Shifting the density of four strictly correlated atoms on 8 sites of a square lattice

A finite lattice model has four atoms, at most one per site. The sites are A (0,0), B (1,0), C (2,1), D (3,1), E (1,2), F (2,2), G (3,2), H (3,3):

  A B
      C D
    E F G
        H

The soft-core pair energy 100/(1 + r⁶/8) is rounded to w = 89, 50, 11, 6, 2, 1, 0, 0 at squared distances r² = 1, 2, 4, 5, 8, 10, 13, 18. For 0 ≤ x ≤ 0.8 the mean occupations are ρ = A 0.6, B x, C 0.8 − x, D 0.4, E 0.6, F 0.8 − x, G 0.1 + x, H 0.7. A plan is a mixture of configurations (lists of occupied sites) with these means, and V(x) is the least mean repulsion of any plan.

The pair energies are
   B  C  D  E  F  G  H
A 89  6  1  6  2  0  0
B    50  6 11  6  2  0
C       89 50 89 50  6
D           6 50 89 11
E             89 11  6
F                89 50
G                   89

Lower bounds. For a potential u on the sites, let c be the least of repulsion minus summed u over the 70 configurations. Averaging over a plan gives V(x) ≥ c + Σ u_i ρ_i(x), a line of slope u_B + u_G − u_C − u_F. Each u below is optimal at the stated x, and a configuration that attains c is in brackets.
1. At x = 0, u = (0, 14, 206, 128, 137, 250, 141, 58) has c = 123 − 484 = −361 (ACEG) and Σuρ = 552.9 − 301x, so V ≥ 191.9 − 301x.
2. At x = 0.8, u = (61, 73, 44, 67, 0, 69, 146, 61) has c = 119 − 280 = −161 (ABEG) and Σuρ = 211.1 + 106x, so V ≥ 50.1 + 106x.
3. Lines 1 and 2 cross at x ≈ 0.35, where u = (0, 10, 103, 63, 94, 177, 142, 89) has c = 123 − 339 = −216 (ACEG) and Σuρ = 382.1 − 128x, so V ≥ 166.1 − 128x.
4. Lines 1 and 3 cross at x ≈ 0.15, where u = (0, 41, 169, 98, 130, 213, 138, 85) has c = 123 − 437 = −314 (ACEG) and Σuρ = 496.1 − 203x, so V ≥ 182.1 − 203x.
5. Lines 2 and 3 cross at x ≈ 0.50, where u = (13, 22, 41, 2, 0, 84, 82, 28) has c = 188 − 201 = −13 (ABFG) and Σuρ = 136.4 − 21x, so V ≥ 123.4 − 21x.
6. Lines 3 and 4 cross at x ≈ 0.21, where u = (0, 10, 108, 68, 99, 182, 142, 89) has c = 123 − 349 = −226 (ACEG) and Σuρ = 395.1 − 138x, so V ≥ 169.1 − 138x.
7. Lines 3 and 5 cross at x ≈ 0.40, where u = (0, 9, 102, 63, 92, 176, 143, 89) has c = 123 − 337 = −214 (ACEG) and Σuρ = 379.4 − 126x, so V ≥ 165.4 − 126x.
8. Lines 2 and 5 cross at x ≈ 0.58, where u = (14, 24, 42, 32, 0, 83, 111, 28) has c = 188 − 232 = −44 (ABFG) and Σuρ = 151.9 + 10x, so V ≥ 107.9 + 10x.
9. Lines 2 and 8 cross at x ≈ 0.60, where u = (61, 71, 42, 65, 0, 69, 144, 61) has c = 119 − 276 = −157 (ABEG) and Σuρ = 208.5 + 104x, so V ≥ 51.5 + 104x.

Upper bounds. At both ends, and wherever the highest line changes, a plan attains it:
x = 0: 0.3 ACFH + 0.2 ADEF + 0.2 CDEH + 0.2 CEFH + 0.1 ACFG costs 0.3·153 + 0.2·154 + 0.2·168 + 0.2·290 + 0.1·236 = 191.9.
Lines 1 and 4, x = 9.8/98 = 0.1: 0.4 ACFH + 0.2 ACEG + 0.2 DEFH + 0.1 BDEF + 0.1 CDEH costs 0.4·153 + 0.2·123 + 0.2·212 + 0.1·168 + 0.1·168 = 161.8.
Lines 4 and 6, x = 13/65 = 0.2: 0.3 ACEG + 0.3 ACFH + 0.2 DEFH + 0.1 BDEH + 0.1 BDFH costs 0.3·123 + 0.3·153 + 0.2·212 + 0.1·40 + 0.1·123 = 141.5.
Lines 6 and 3, x = 3/10 = 0.3: 0.2 ACEG + 0.2 ACFH + 0.2 BDFH + 0.1 ADEH + 0.1 AEFG + 0.1 BDEH + 0.1 CEGH costs 0.2·123 + 0.2·153 + 0.2·123 + 0.1·30 + 0.1·197 + 0.1·40 + 0.1·212 = 127.7.
Lines 3 and 7, x = 0.7/2 = 0.35: 0.25 ACEG + 0.25 BDFH + 0.15 ACFH + 0.15 ADEH + 0.1 BEGH + 0.05 AEFG + 0.05 CEGH costs 0.25·123 + 0.25·123 + 0.15·153 + 0.15·30 + 0.1·119 + 0.05·197 + 0.05·212 = 121.3.
Lines 7 and 5, x = 42/105 = 0.4: 0.3 ACEG + 0.2 BDFH + 0.2 BEGH + 0.1 ACFH + 0.1 ADEH + 0.1 ADFH costs 0.3·123 + 0.2·123 + 0.2·119 + 0.1·153 + 0.1·30 + 0.1·114 = 115.
Lines 5 and 8, x = 15.5/31 = 0.5: 0.2 ACEG + 0.2 ADEH + 0.2 BDFH + 0.2 BEGH + 0.1 ABFG + 0.1 ACGH costs 0.2·123 + 0.2·30 + 0.2·123 + 0.2·119 + 0.1·188 + 0.1·151 = 112.9.
Lines 8 and 9, x = 56.4/94 = 0.6: 0.2 ABFG + 0.2 ACGH + 0.2 BDEH + 0.2 BEGH + 0.1 ADEG + 0.1 ADEH costs 0.2·188 + 0.2·151 + 0.2·40 + 0.2·119 + 0.1·113 + 0.1·30 = 113.9.
Lines 9 and 2, x = 1.4/2 = 0.7: 0.2 ABGH + 0.2 ADEG + 0.2 BDEH + 0.2 BEGH + 0.1 ABFG + 0.1 ACGH costs 0.2·180 + 0.2·113 + 0.2·40 + 0.2·119 + 0.1·188 + 0.1·151 = 124.3.
x = 0.8: 0.4 ABGH + 0.2 ADEG + 0.2 BEGH + 0.1 BDEG + 0.1 BDEH costs 0.4·180 + 0.2·113 + 0.2·119 + 0.1·125 + 0.1·40 = 134.9.
Mixing neighbouring plans attains it in between, so V is exact throughout. Its greatest sag below its end-to-end chord is 48.4, and relative to that the largest gap was 71% with 2 lines, 21% with 3 or 4, 4.9% with 5 to 7 and 0.40% with 8.

At a kink two potentials are optimal, so their difference stops a combination of counts n from fluctuating:
x | slope | in every optimal plan
0.1 | −301 → −203 | 64n(BH) + 37n(A) + 34n(G) + 30n(E) + 7n(D) = 101, and also n(BGH) = 1
0.2 | −203 → −138 | 35n(GH) + 31n(A) + n(D) − 30n(C) = 36, and also n(CD) = 1
0.3 | −138 → −128 | n(ABGH) = 2
0.35 | −128 → −126 | 2n(G) + n(ADH) − n(E) = 2
0.4 | −126 → −21 | 74n(AB) − 31n(EF) = 43
0.5 | −21 → 10 | 30n(D) + 29n(G) + 2n(B) + n(AC) − n(F) = 31, and also n(DG) = 1
0.6 | 10 → 104 | 14n(AB) − 33n(CE) − 47n(F) = −19, and also n(CEF) = 1
0.7 | 104 → 106 | n(BCDG) = 2
For any bias b between −126 and −21, V(x) − bx is least at x = 0.4.